A stack of six layers of electrons and holes

Fermions with the Coulomb interaction fill parallel planes, each with density 1/(πr_s²) and a neutralizing background in that plane, with no tunnelling. In Hartree units, we bound the ground-state energy per particle, ε, for d = 1, 2 and 4.

Layer | Height z | Charge | r_s | Flavours | Principal masses
1 | 0 | −1 | 3 | 4 | 2, 4
2 | d | −1 | 2 | 6 | 1
3 | 2d | 1 | 3 | 4 | 1, 5
4 | 3d | −1 | 2 | 2 | 2, 8
5 | 4d | 1 | 2 | 2 | 2
6 | 5d | 1 | 3 | 4 | 5

Bounds on ε are rounded outwards (lower ones down, upper ones up). Gaps and the trial's gain come from the printed numbers.

A layer with ν flavours has kinetic energy at least t = 1/(ν m r_s²), and its Fermi sea has the exchange energy −8/(3π√ν r_s), with m the masses' geometric mean and exchange reduced by the ellipse. From above, each layer is independently a sea, a polarized sea or a crystal (a polarized determinant of Gaussians on a triangular lattice). Let x be its share of the particles.

Layer | Share x | t | Exchange | Best state | Kinetic | Potential
1 | 4/39 | 0.00982 | −0.140 | crystal | 0.0598 | −0.3144
2 | 9/39 | 0.04167 | −0.173 | polarized | 0.2500 | −0.4244
3 | 4/39 | 0.01242 | −0.136 | polarized | 0.0497 | −0.2719
4 | 9/39 | 0.03125 | −0.291 | crystal | 0.0991 | −0.4591
5 | 9/39 | 0.06250 | −0.300 | crystal | 0.1574 | −0.4584
6 | 4/39 | 0.00556 | −0.141 | crystal | 0.0445 | −0.3313
So Σxt = 0.03410 and ε ≤ −0.271.

From below (Onsager, Lieb–Narnhofer), smear each charge of layer i, and its background, over a ball of radius Rᵢ, and let zᵢⱼ be the layers' distances. By Newton's theorem that can only lower repulsion, and leaves attraction alone if Rᵢ + Rⱼ ≤ zᵢⱼ. The smeared energy is positive, once the self-energies 3x/(5R) are added. A sheet's potential is −2πn|z|, so unsmearing the backgrounds costs xᵢ⟨|zᵢⱼ + h − h′| − zᵢⱼ⟩/r_s,j² for each ordered pair of layers, h and h′ being heights in their balls. Within a layer that's 18xR/(35r_s²). For hollow shells 3/5 and 18/35 become 1/2 and 2/3.

d = 1 | 1 | 2 | 3 | 4 | 5 | 6
R | 1.59 | 0.59 | 0.41 | 0.5 | 0.5 | 1.5
R/r_s | 0.53 | 0.30 | 0.14 | 0.25 | 0.25 | 0.50
self-energy | 0.03870 | 0.23468 | 0.15009 | 0.27692 | 0.27692 | 0.04103
own background | 0.00932 | 0.01751 | 0.00240 | 0.01484 | 0.01484 | 0.00879
Opposite charges about touch for 1–3 (1.59 + 0.41 ≤ 2), 2–3 (0.59 + 0.41 ≤ 1), 4–5 (0.5 + 0.5 ≤ 1) and 4–6 (0.5 + 1.5 ≤ 2). The overlap 1–2 (1.59 + 0.59 > 1) costs 0.00289 and 5–6 (0.5 + 1.5 > 1) costs 0.00201. So ε ≥ 0.03410 − 1.01834 − 0.06770 − 0.00490, which certifies −1.057.

d = 2 | 1 | 2 | 3 | 4 | 5 | 6
R | 2.51 | 1.13 | 0.87 | 1 | 1 | 2.53
R/r_s | 0.84 | 0.57 | 0.29 | 0.50 | 0.50 | 0.84
self-energy | 0.02452 | 0.12253 | 0.07073 | 0.13846 | 0.13846 | 0.02432
own background | 0.01471 | 0.03353 | 0.00510 | 0.02967 | 0.02967 | 0.01483
Opposite charges about touch for 2–3 (1.13 + 0.87 ≤ 2) and 4–5 (1 + 1 ≤ 2). The overlap 1–2 (2.51 + 1.13 > 2) costs 0.00191 and 5–6 (1 + 2.53 > 2) costs 0.00168. So ε ≥ 0.03410 − 0.51902 − 0.12751 − 0.00359, which certifies −0.617.

d = 4 | 1 | 2 | 3 | 4 | 5 | 6
R | 3.17 | 1.96 | 2.04 | 1.96 | 2.04 | 3.15
R/r_s | 1.1 | 0.98 | 0.68 | 0.98 | 1.0 | 1.1
self-energy | 0.01941 | 0.07064 | 0.03017 | 0.07064 | 0.06787 | 0.01954
own background | 0.01858 | 0.05815 | 0.01196 | 0.05815 | 0.06053 | 0.01846
Opposite charges about touch for 2–3 (1.96 + 2.04 ≤ 4), 3–4 (2.04 + 1.96 ≤ 4) and 4–5 (1.96 + 2.04 ≤ 4). The overlap 5–6 (2.04 + 3.15 > 4) costs 0.00009 and 1–2 (3.17 + 1.96 > 4) costs 0.00008. So ε ≥ 0.03410 − 0.27827 − 0.22583 − 0.00017, which certifies −0.471.

ε ≥ | d = 1 | d = 2 | d = 4
equal shells | −1.035 (R = 0.5) | −0.605 (R = 1) | −0.492 (R = 1.9)
unequal shells | −0.916 | −0.571 | −0.485
unequal balls | −1.057 | −0.617 | −0.471
best gap/0.305, the trial's gain over Σxt | 211% | 98% | 66%